A lower bound worked in full for HNCHS, (3e, 3o)

The model geometry is planar Cs, with these bond lengths in Å: C–N 1.27; C–S 1.74; N–H1 1.02; C–H2 1.10. Angles: S–C–N 125°, H2–C–N 119°, H1–N–C 114°. Dihedral: S–C–N–H1 0°. H is the Coulomb Hamiltonian of 3 electrons in the 3 natural orbitals of a ²A″ CASSCF/cc-pVDZ solution, with 14 inner orbitals (13 a′, 1 a″) kept full.

Orbitals (Cs labels; main atomic weights):
1 (a″): π(C–N); C 2p 47%, N 2p 44%
2 (a″): π on S; S 3p 86%, N 2p 14%
3 (a″): π*(C–N); C 2p 52%, N 2p 41%

With E_pq = Σ_σ a†_pσ a_qσ, and leaving out the constant energy of the nuclei and inner orbitals, H = Σ h_pq E_pq + ½ Σ (pq|rs)(E_pq E_rs − δ_qr E_ps). The integrals below, rounded to whole millihartrees (mEh), define this finite model, whose lower bounds say nothing about the continuum. Those not related to them by permutation symmetry are zero.
h₁₁ = −1203, h₂₂ = −932, h₃₃ = −850, h₁₂ = −26, h₁₃ = −16, h₂₃ = 60
(11|11) = 458, (22|22) = 415, (33|33) = 497, (11|22) = 283, (11|33) = 466, (22|33) = 288
(12|12) = 56, (13|13) = 131, (23|23) = 49
(11|12) = 64, (11|13) = −4, (11|23) = −58, (12|13) = −41, (12|22) = −49, (12|23) = −48, (12|33) = 66, (13|22) = −3, (13|23) = 42, (22|23) = 41, (23|33) = −62

Enclose its lowest doublet energy E by a trial state and a certificate short enough to check.

Energy bounds are rounded outwards (lower ones down, upper ones up), and floors on eigenvalues and the certificate's constant are rounded down. Gaps come from the printed energies.

The determinant Φ with occupations |210⟩ has E₀ = 2h₁₁ + h₂₂ + (11|11) + 2(11|22) − (12|12) = −2370. These orthogonal functions have its spin:
E₃₁²Φ/2, with coupling to Φ (13|13) = 131, lies −2h₁₁ + 2h₃₃ − (11|11) + (33|33) − 2(11|22) + 2(22|33) + (12|12) − (23|23) = 762 above it
E₃₂E₂₁Φ, with squared norm 2 and coupling to Φ h₁₃ + (11|13) + (12|23) + (13|22) = −71
E₃₁E₃₂Φ, with coupling to Φ (13|23) = 42
E₂₁E₃₁Φ, with coupling to Φ (12|13) = −41
On Φ and these, H − E₀ has the lower triangle [0; 131, 762; −71, 77, 755; 42, −64, −79, 765; −41, 39, 93, 48, 598]. The coefficients 1, −0.18, 0.09, −0.06, 0.07 give E ≤ −2370 − 37.4697/1.0571 ≤ −2405.44. Full CI, which is numerically exact, gives E ≤ −2408.550, so the correlation energy E₀ − E is 38.550 mEh.

On 3 electrons, H is a sum over pairs of K = (h + h′)/2 + v, where h and h′ act on the pair's two electrons and v is their repulsion. A doublet has on average 1.5 singlet and 1.5 triplet pairs. Each costs at least K's lowest eigenvalue for its spin (the D condition). The normalized pair 11 has 2×(−1203)/2 + 458 = −745.0, and 12 has (−1203 − 932)/2 + 283 ± 56. Here are K's blocks, as rounded lower triangles, each with a floor on its eigenvalues that was proved by exact elimination.
Singlet 11, 12, 13, 22, 23, 33: [−745.0; 72.1, −728.5; −17.0, −69.0, −429.5; 56.0, −87.7, −67.9, −517.0; −58.0, −59.0, 95.0, 100.4, −554.0; 131.0, 59.4, −11.3, 49.0, −45.3, −353.0] ≥ −857.5
Triplet 12, 13, 23: [−840.5; 13.0, −691.5; −37.0, 11.0, −652.0] ≥ −849.0
So E ≥ −1.5×857.5 − 1.5×849.0 ≥ −2559.8, a gap of 392% of the correlation energy.

Holes give the Q condition. The full shell has the Fock elements F₁₁ = −1203 + 458 + 2×283 − 56 + 2×466 − 131 = 566, F₂₂ = −932 + 415 + 2×283 − 56 + 2×288 − 49 = 520, F₃₃ = −850 + 497 + 2×466 − 131 + 2×288 − 49 = 975, F₁₂ = 79, F₁₃ = 22 and F₂₃ = −36, and the energy tr(h + F) = −924. Its 3 holes have −F for h and the same repulsion, and form 1.5 singlet and 1.5 triplet pairs.
Singlet 11, 12, 13, 22, 23, 33: [−108.0; 34.6, −204.0; −21.2, −81.0, −173.5; 56.0, −125.2, −67.9, −105.0; −58.0, −62.0, 68.5, 83.4, −410.5; 131.0, 59.4, −15.6, 49.0, −62.2, −478.0] ≥ −554.4
Triplet 12, 13, 23: [−316.0; 1.0, −435.5; −34.0, −15.5, −508.5] ≥ −517.2
So E ≥ −924 − 1.5×554.4 − 1.5×517.2 = −2531.4, a gap of 319%.

Subtracting squares first does better. Let γ_pq = ⟨E_pq⟩ and Γ_pq,rs = Σ_στ ⟨a†_pσ a†_qτ a_sτ a_rσ⟩ = Γ_qp,sr = Γ_rs,pq in a real state, so that ⟨H⟩ = Σ h_pq γ_pq + ½ Σ (pr|qs) Γ_pq,rs. ‖B‖² is ⟨B†B⟩ summed over any spin components, P†_pq = a†_p↑a†_q↓ + a†_q↑a†_p↓ (one term if p = q), and σ_pq = a†_p σ a_q with Pauli's matrices.
s₁ = ‖P†₁₁ + 0.65P†₁₂ + 0.24P†₃₃ − 0.21P†₂₃‖² = 1.9908 − 1.4225γ₁₁ − 0.4666γ₂₂ − 0.1017γ₃₃ − 1.3γ₁₂ + 0.273γ₁₃ + 0.1008γ₂₃ + 0.5Γ₁₁,₁₁ + 0.4225Γ₁₂,₁₂ + 0.4225Γ₁₂,₂₁ + 0.0441Γ₂₃,₂₃ + 0.0441Γ₂₃,₃₂ + 0.0288Γ₃₃,₃₃ + 1.3Γ₁₁,₁₂ − 0.42Γ₁₁,₂₃ + 0.24Γ₁₁,₃₃ − 0.273Γ₁₂,₂₃ − 0.273Γ₁₂,₃₂ + 0.312Γ₁₂,₃₃ − 0.1008Γ₂₃,₃₃
s₂ = ‖P†₂₂ − 0.85P†₁₃ + 0.41P†₁₁ + 0.09P†₃₃‖² = 2.6212 − 0.8906γ₁₁ − γ₂₂ − 0.7306γ₃₃ + 0.85γ₁₃ + 0.08405Γ₁₁,₁₁ + 0.7225Γ₁₃,₁₃ + 0.7225Γ₁₃,₃₁ + 0.5Γ₂₂,₂₂ + 0.00405Γ₃₃,₃₃ − 0.697Γ₁₁,₁₃ + 0.41Γ₁₁,₂₂ + 0.0369Γ₁₁,₃₃ − 1.7Γ₁₃,₂₂ − 0.153Γ₁₃,₃₃ + 0.09Γ₂₂,₃₃
s₃ = ‖P†₂₂ − 0.17P†₁₂‖² = 1.0578 − 0.0289γ₁₁ − 1.0289γ₂₂ + 0.34γ₁₂ + 0.0289Γ₁₂,₁₂ + 0.0289Γ₁₂,₂₁ + 0.5Γ₂₂,₂₂ − 0.34Γ₁₂,₂₂
s₄ = ‖P†₁₃ − 0.33P†₁₂ + 0.07P†₂₃‖² = 2.2276 − 1.1089γ₁₁ − 0.1138γ₂₂ − 1.0049γ₃₃ − 0.14γ₁₂ + 0.0462γ₁₃ + 0.66γ₂₃ + 0.1089Γ₁₂,₁₂ + 0.1089Γ₁₂,₂₁ + Γ₁₃,₁₃ + Γ₁₃,₃₁ + 0.0049Γ₂₃,₂₃ + 0.0049Γ₂₃,₃₂ − 0.66Γ₁₂,₁₃ − 0.0462Γ₁₂,₂₃ − 0.66Γ₁₂,₃₁ − 0.0462Γ₁₂,₃₂ + 0.14Γ₁₃,₂₃ + 0.14Γ₁₃,₃₂
s₅ = ‖σ₁₃ − 0.19σ₃₁ + 0.13σ₂₂ + 0.05σ₂₁‖² = 0.1158γ₁₁ + 0.0507γ₂₂ + 3γ₃₃ + 0.039γ₁₂ − 0.005Γ₁₂,₁₂ − 0.0025Γ₁₂,₂₁ − 2.0722Γ₁₃,₁₃ − 1.0361Γ₁₃,₃₁ − 0.0507Γ₂₂,₂₂ − 0.3Γ₁₁,₂₃ + 1.14Γ₁₁,₃₃ + 0.038Γ₁₂,₁₃ − 0.039Γ₁₂,₂₂ − 0.4212Γ₁₂,₂₃ + 0.019Γ₁₂,₃₁ − 0.2106Γ₁₂,₃₂
s₆ = ‖P†₁₃ + 0.93P†₁₁ + 0.45P†₂₂ + 0.18P†₃₃‖² = 3.0998 − 1.8649γ₁₁ − 0.2025γ₂₂ − 1.0324γ₃₃ − 2.22γ₁₃ + 0.43245Γ₁₁,₁₁ + Γ₁₃,₁₃ + Γ₁₃,₃₁ + 0.10125Γ₂₂,₂₂ + 0.0162Γ₃₃,₃₃ + 1.86Γ₁₁,₁₃ + 0.4185Γ₁₁,₂₂ + 0.1674Γ₁₁,₃₃ + 0.9Γ₁₃,₂₂ + 0.36Γ₁₃,₃₃ + 0.081Γ₂₂,₃₃

In ⟨H⟩ − 115s₁ − 112.6s₂ − 126.7s₃ − 82.7s₄ − 48.9s₅ − 6s₆, these coefficients change:
constant: −1.9908×115 − 2.6212×112.6 − 1.0578×126.7 − 2.2276×82.7 − 3.0998×6 ≥ −860.94
γ₁₁: −1203 + 1.4225×115 + 0.8906×112.6 + 0.0289×126.7 + 1.1089×82.7 − 0.1158×48.9 + 1.8649×6 ≈ −838.24
γ₂₂: −932 + 0.4666×115 + 112.6 + 1.0289×126.7 + 0.1138×82.7 − 0.0507×48.9 + 0.2025×6 ≈ −627.23
γ₃₃: −850 + 0.1017×115 + 0.7306×112.6 + 1.0049×82.7 − 3×48.9 + 1.0324×6 ≈ −813.44
γ₁₂: −52 + 1.3×115 − 0.34×126.7 + 0.14×82.7 − 0.039×48.9 ≈ 64.09
γ₁₃: −32 − 0.273×115 − 0.85×112.6 − 0.0462×82.7 + 2.22×6 ≈ −149.61
γ₂₃: 120 − 0.1008×115 − 0.66×82.7 ≈ 53.83
Γ₁₁,₁₁: 229 − 0.5×115 − 0.08405×112.6 − 0.43245×6 ≈ 159.44
Γ₁₂,₁₂: 283 − 0.4225×115 − 0.0289×126.7 − 0.1089×82.7 + 0.005×48.9 ≈ 221.99
Γ₁₂,₂₁: 56 − 0.4225×115 − 0.0289×126.7 − 0.1089×82.7 + 0.0025×48.9 ≈ −5.13
Γ₁₃,₁₃: 466 − 0.7225×112.6 − 82.7 + 2.0722×48.9 − 6 ≈ 397.28
Γ₁₃,₃₁: 131 − 0.7225×112.6 − 82.7 + 1.0361×48.9 − 6 ≈ 11.61
Γ₂₂,₂₂: 207.5 − 0.5×112.6 − 0.5×126.7 + 0.0507×48.9 − 0.10125×6 ≈ 89.72
Γ₂₃,₂₃: 288 − 0.0441×115 − 0.0049×82.7 ≈ 282.52
Γ₂₃,₃₂: 49 − 0.0441×115 − 0.0049×82.7 ≈ 43.52
Γ₃₃,₃₃: 248.5 − 0.0288×115 − 0.00405×112.6 − 0.0162×6 ≈ 244.63
Γ₁₁,₁₂: 128 − 1.3×115 = −21.5
Γ₁₁,₁₃: −8 + 0.697×112.6 − 1.86×6 ≈ 59.32
Γ₁₁,₂₂: 56 − 0.41×112.6 − 0.4185×6 ≈ 7.32
Γ₁₁,₂₃: −82 + 0.42×115 + 0.3×48.9 = −19.03
Γ₁₁,₃₃: 131 − 0.24×115 − 0.0369×112.6 − 1.14×48.9 − 0.1674×6 ≈ 42.49
Γ₁₂,₁₃: −116 + 0.66×82.7 − 0.038×48.9 ≈ −63.28
Γ₁₂,₂₂: −98 + 0.34×126.7 + 0.039×48.9 ≈ −53.01
Γ₁₂,₂₃: −96 + 0.273×115 + 0.0462×82.7 + 0.4212×48.9 ≈ −40.19
Γ₁₂,₃₁: −82 + 0.66×82.7 − 0.019×48.9 ≈ −28.35
Γ₁₂,₃₂: −6 + 0.273×115 + 0.0462×82.7 + 0.2106×48.9 ≈ 39.51
Γ₁₂,₃₃: 84 − 0.312×115 = 48.12
Γ₁₃,₂₂: −96 + 1.7×112.6 − 0.9×6 = 90.02
Γ₁₃,₂₃: 132 − 0.14×82.7 ≈ 120.42
Γ₁₃,₃₂: 84 − 0.14×82.7 ≈ 72.42
Γ₁₃,₃₃: 0.153×112.6 − 0.36×6 ≈ 15.07
Γ₂₂,₃₃: 49 − 0.09×112.6 − 0.081×6 = 38.38
Γ₂₃,₃₃: −124 + 0.1008×115 ≈ −112.41
Sharing each, unrounded, among its equal moments gives new integrals, and a new K.
Singlet 11, 12, 13, 22, 23, 33: [−519.35; 7.46, −515.88; −10.95, −32.36, −416.95; 7.32, −14.83, 63.65, −447.79; −13.46, −37.74, 112.45, 77.01, −394.29; 42.49, 34.03, −42.24, 38.38, −60.45, −324.17] ≥ −528.36
Triplet 12, 13, 23: [−505.61; −4.01, −440.17; −2.45, 40.02, −481.34] ≥ −505.86
So E ≥ −860.94 − 1.5×528.36 − 1.5×505.86 = −2412.27, a gap of 9.6%, and with the short trial state −2412.27 ≤ E ≤ −2405.44.

What each square buys, with the weights optimized afresh each time:
square | E ≥ with those up to it | E ≥ with all but it
s₁ | −2464.9 | −2485.2
s₂ | −2427.4 | −2442.0
s₃ | −2424.7 | −2427.4
s₄ | −2419.9 | −2421.5
s₅ | −2413.5 | −2419.5
s₆ | −2412.2 | −2413.5

A semidefinite program over all squares of aa, a†a† and a†a (DQG) certifies −2409.450 (a gap of 2.3%, in 0.02 s). Adding T1 and T2′, the sums of two squares of cubic operators whose three-electron terms cancel, gives −2408.551 (exact but for rounding).